Four spin-½ electrons on Haldane's sphere at 2l = 10 with softened Coulomb repulsion, total spin 0

N = 4 spin-½ electrons share the 11 orbitals of one Landau level on a sphere, a finite shell with l = 5. That is one flux quantum above the value 2l = 3 N − 3 of Laughlin's ν = 1/3 state. With n_m the number of pairs of angular momentum 2l − m (spin triplets for odd m, singlets otherwise), and Haldane's pseudopotentials V_m as coefficients,
H = 0.2927 n₀ + 0.2645 n₁ + 0.2443 n₂ + 0.2293 n₃ + 0.218 n₄ + 0.2094 n₅ + 0.203 n₆ + 0.1982 n₇ + 0.1948 n₈ + 0.1926 n₉ + 0.1915 n₁₀.
These are the rounded values for 1/√(r² + 9) (in units of e²/εℓ) in the n = 0 Landau level, with r the chord in magnetic lengths ℓ and radius √5. There is no neutralizing background. Bound the lowest energy E with total spin S = 0.

Bounds are rounded outwards (lower ones down, upper ones up), and the certificate's constant down. Gaps come from the printed numbers.

The 11 numbers n_m ≥ 0 sum to 6, of which S(S + 1)/2 + 3N(N − 2)/8 = 3 are triplets. Spread evenly over the pair states they give 1.4276, the mean energy of all 1,210 states with S = S_z = 0. The best S = 0 vector in 195 occupation states (20 ms) gives E ≤ 1.3043. Gaps to the upper bound are given as shares of the 0.1233 gained below that mean.

Minimizing ⟨H⟩ over mean n_m, under conditions that every state obeys, bounds E from below. The rank-k density multipole has the square G_k = 4 + 2 Σ R_k(m) n_m ≥ 0, where the 6j symbol in R_k(m) = 11(−1)^m{5 5 10−m; 5 5 k} makes it a polynomial in x = (10 − m)(11 − m)/60 − 1: R₁ = x, R₂ = (60 x² + x − 20)/39. The spin density gives G′_k = 12 + 2 (Σ_triplet − 3 Σ_singlet) R_k n_m ≥ 0.
With G₁ alone, the minimum 1.3005 has n₃ = 12/13, n₄ = 3 and n₅ = 27/13, where R₁ ≈ −0.067, −0.300, −0.500 and G₁ = 0.
Each row gives the bound, and the multipole that its minimum violates most (relative to its constant term), both from unrounded n_m.
conditions | E ≥ | gap | worst multipole | time
G_k, k ≤ 1 | 1.3005 | 3.1% | all ≥ 0 | <1 ms
all G_k, G′_k | 1.3005 | 3.1% | all ≥ 0 | 3 ms
Onsager's choice, subtracting the potential's own multipole expansion, gives 1.2913 (gap 11%).

A rounded certificate for the full linear program subtracts
0.023 G₁ + 0.0006 (triplets − 3)
from H, leaving the constant −0.09020 and pair energies ≥ 0.23176. So E ≥ 6·0.23176 − 0.09020 ≥ 1.3003. The best trial state's excess of 0.0040 over that sits, by unrounded values, in n₆ (33%), n₈ (19%), n₂ (18%), n₇ (14%) and n₁₀ (9%), with the other 7% in smaller terms. The unrounded certificate, which isn't printed, proves the stronger 1.3005.

For cubic O, O†O + OO† has no three-body part, so it constrains the n_m too. Its positivity for O = a†a†a† (T1: 25 blocks up to 4×4, 30 ms) leaves the bound as it is. Adding O = a†a†a (T2: 31 blocks up to 11×11, 0.1 s) gives 1.3025 (gap 1.5%). In all, 1.3025 ≤ E ≤ 1.3043, with the lower bound from the run with T2, whose own certificate isn't printed.

The mean n_m for m ≤ 9 at each optimum, and the structure factor from all the unrounded n_m (uncertified):
m | x | spread evenly | linear program | + T1, T2 | best trial
0 | 0.83 | 0.95 | 0 | 0.00 | 1×10⁻⁵
1 | 0.50 | 1.04 | 0 | 0.00 | 0.01
2 | 0.20 | 0.77 | 0 | 0.00 | 0.21
3 | −0.07 | 0.82 | 0.92 | 1.75 | 1.72
4 | −0.30 | 0.59 | 3.00 | 2.12 | 1.90
5 | −0.50 | 0.60 | 2.08 | 1.25 | 1.05
6 | −0.67 | 0.41 | 0 | 0.74 | 0.66
7 | −0.80 | 0.38 | 0 | 0.00 | 0.21
8 | −0.90 | 0.23 | 0 | 0.12 | 0.17
9 | −0.97 | 0.16 | 0 | 0.00 | 0.02
G_k/4 for k = 1, …, 10, linear program: 0, 0.05, 2.08, 1.15, 0.23, 1.08, 1.42, 1.01, 0.87, 0.96.
+ T1, T2: 0.00, 0.17, 1.82, 1.21, 0.59, 0.86, 0.96, 1.00, 1.08, 1.08.
Best trial: 0.00, 0.28, 1.64, 1.24, 0.72, 0.84, 0.96, 1.05, 1.03, 1.07.

The same conditions, spin by spin:
S | E ≥ | E ≤
0 | 1.3025 | 1.3043
1 | 1.3024 | 1.3060
2 | 1.3031 | 1.3099
No spin is excluded for the ground state. A Zeeman term −B S_z forces S = 2 when B > 0.0075.